A separable force with a repulsive part

An s wave u(r), with u(0) = 0, has the energy ∫u′² − g(∫Au)² + h(∫Bu)², where A = e^(−r/2), B = e^(−4r), g = 36 and h = 200. Enclose its lowest energy E₀.

Bounds are rounded outwards (lower ones down, upper ones up), and the test's values are rounded towards 1. Gaps and percentages come from the rounded numbers as printed.

Dropping both positive terms, E₀ ≥ −g∫A² = −36(1) = −36. To keep the kinetic energy, let [·, ·] be the form of the inverse of κ² − d²/dr², so that [e^(−ar), e^(−br)] = 1/((a + b)(a + κ)(b + κ)). By Cauchy–Schwarz, E₀ ≥ −κ² exactly when g([A, A] − [A, B]²/(1/h + [B, B])) ≤ 1.

Without the repulsion, κ = 6 passes, as g[A, A] = 36(4/169) = 144/169 ≤ 1. So E₀ ≥ −36.

At κ = 11/2, [A, A] = 1/36, [A, B] = 2/513 and [B, B] = 1/722. The test gives 36(1/36 − (2/513)²/(461/72200)) ≤ 0.915, so E₀ ≥ −121/4.

At κ = 5, [A, A] = 4/121, [A, B] = 4/891 and [B, B] = 1/648. The test gives 36(4/121 − (4/891)²/(53/8100)) ≥ 1.079, so E₀ < −25.

So −30.3 ≤ E₀ ≤ −25.0, a gap of 19% of the binding energy. Numerically (uncertified) E₀ ≈ −27.30. On the same scale the lower bounds −36.0, −36.0 and −30.3 miss it by 32%, 32% and 11%, and the upper by 8.4%.